Glauber dynamics of the Ising antiferromagnet in a field on the body-centred cubic lattice

Every site of the body-centred cubic lattice (each site has 8 neighbours) has a spin + or −. A configuration's weight has a factor 5/6 per bond with equal spins and 5 per +. At rate 1 each site is redrawn given the rest. Bound the generator's least nonzero decay rate Δ, for all large periodic systems whose sides are multiples of 6 cells.

All bounds and ranges are rounded outwards (lower limits down, upper ones up). The percentage width comes from the printed bounds.

Dobrushin's bound. A one-site difference between two coupled copies heals at rate 1. It spreads to a neighbour no faster than its influence, the total variation by which it changes that neighbour's law. So Δ ≥ 1 − Σ influence. Throughout, outside neighbours are treated as independent, even if shared or adjacent, which only adds cases. A site's law, as one neighbour (the partner) changes, with one row for each value of its odds:
other neighbours | odds +:− without the partner | P(+) if the partner is +, − | influence (decimals rounded up)
+++++++ | 390625:279936 | 1953125/3632741, 78125/124781 | 0.0885
++++++− | 15625:7776 | 78125/124781, 3125/4421 | 0.0808
+++++−− | 625:216 | 3125/4421, 125/161 | 0.0696
++++−−− | 25:6 | 125/161, 5/6 | 55/966
+++−−−− | 6:1 | 5/6, 36/41 | 11/246
++−−−−− | 216:25 | 36/41, 1296/1421 | 0.0340
+−−−−−− | 7776:625 | 1296/1421, 46656/49781 | 0.0252
−−−−−−− | 279936:15625 | 46656/49781, 1679616/1757741 | 0.0184
With the largest influences rounded up, 1 − (8·0.0885) gives Δ ≥ 0.292.

Pairs. Minus the generator is a sum H of projectors hₓ = 1 − (conditional average over site x), which commute unless adjacent, so H² ≥ H + Σ{h,h′} over bonds. Also {h,h′} ≥ −c(h + h′), with c the two sites' maximal correlation given the rest. The largest distinct values:
their odds without each other | joint weights | c²
390625:279936, 390625:279936 | [[152587890625,131220000000], [131220000000,78364164096]] | 0.00782
So the largest c equals the largest influence, and this gains nothing on Dobrushin.

The coefficient of h may depend on the other sites, which h leaves alone. An exact check shows {h,h′} + ah + a′h′ ≥ 0 with these a, listed by the site's odds without its partner, for partner +, −:
390625:279936 → 0.071, 0.114; 15625:7776 → 0.065, 0.115; 279936:15625 → 0.017, 0.069; 625:216 → 0.057, 0.112; 7776:625 → 0.022, 0.079; 25:6 → 0.047, 0.105; 216:25 → 0.029, 0.088; 6:1 → 0.038, 0.097
Over its bonds, a site's a add up, for example, to 8·0.071 = 0.568 amid ++++++++; 0.114 + 7·0.065 = 0.569 amid +++++++−; 2·0.115 + 6·0.057 = 0.572 amid ++++++−−; 3·0.112 + 5·0.047 = 0.571 amid +++++−−−; 4·0.105 + 4·0.038 = 0.572 amid ++++−−−−; 3·0.029 + 5·0.097 = 0.572 amid +++−−−−−; 2·0.022 + 6·0.088 = 0.572 amid ++−−−−−−. The largest possible sum is 0.572, so Δ ≥ 0.428.

Clusters. A semidefinite program shares the products in H² among the bonds and the connected sets of k sites, so that each set's Σb{h,h′} + Σah is ≥ 0 for every boundary. Then Δ ≥ 1 − Σa, summed over the sets that contain a site.
k | shapes | boundary cases | Δ ≥ (each a constant) | Δ ≥ (each a depends on the neighbours) | unknowns in the latter | seconds
2 | 1 | 36 | 0.292 | 0.432 | 16 | 0.04
3 | 1 | 288 | 0.305 | 0.436 | 55 | 0.4
4 | 3 | 2758 | 0.321 | 0.438 | 129 | 32
Without the positive products of non-neighbours, k = 4 gives 0.436.

Upper bound. Δ ≤ ⟨H²⟩/⟨H⟩ for any test function. Take Σεₓuₓ, with u = 1, −1 on +, − and ε alternating in sign. With dₓ = hₓuₓ, the ratio is 1 + 2Σ_bonds Re(ε*ε′)⟨dd′⟩/Σ_sites |ε|²⟨d²⟩. Each average lies between its extremes over all boundary conditions of a surrounding patch:
patch | ⟨d²⟩ | ⟨dd′⟩ | Δ ≤
16 sites (0.1 s) | 0.649 to 0.929 | 0.0414 to 0.0752 | 0.644
20 sites (2 s) | 0.655 to 0.91 | 0.0424 to 0.0726 | 0.628
Per cell, the last is 1 + (−8·0.0424)/(0.91). So 0.438 ≤ Δ ≤ 0.628, a width of 30% of the upper bound.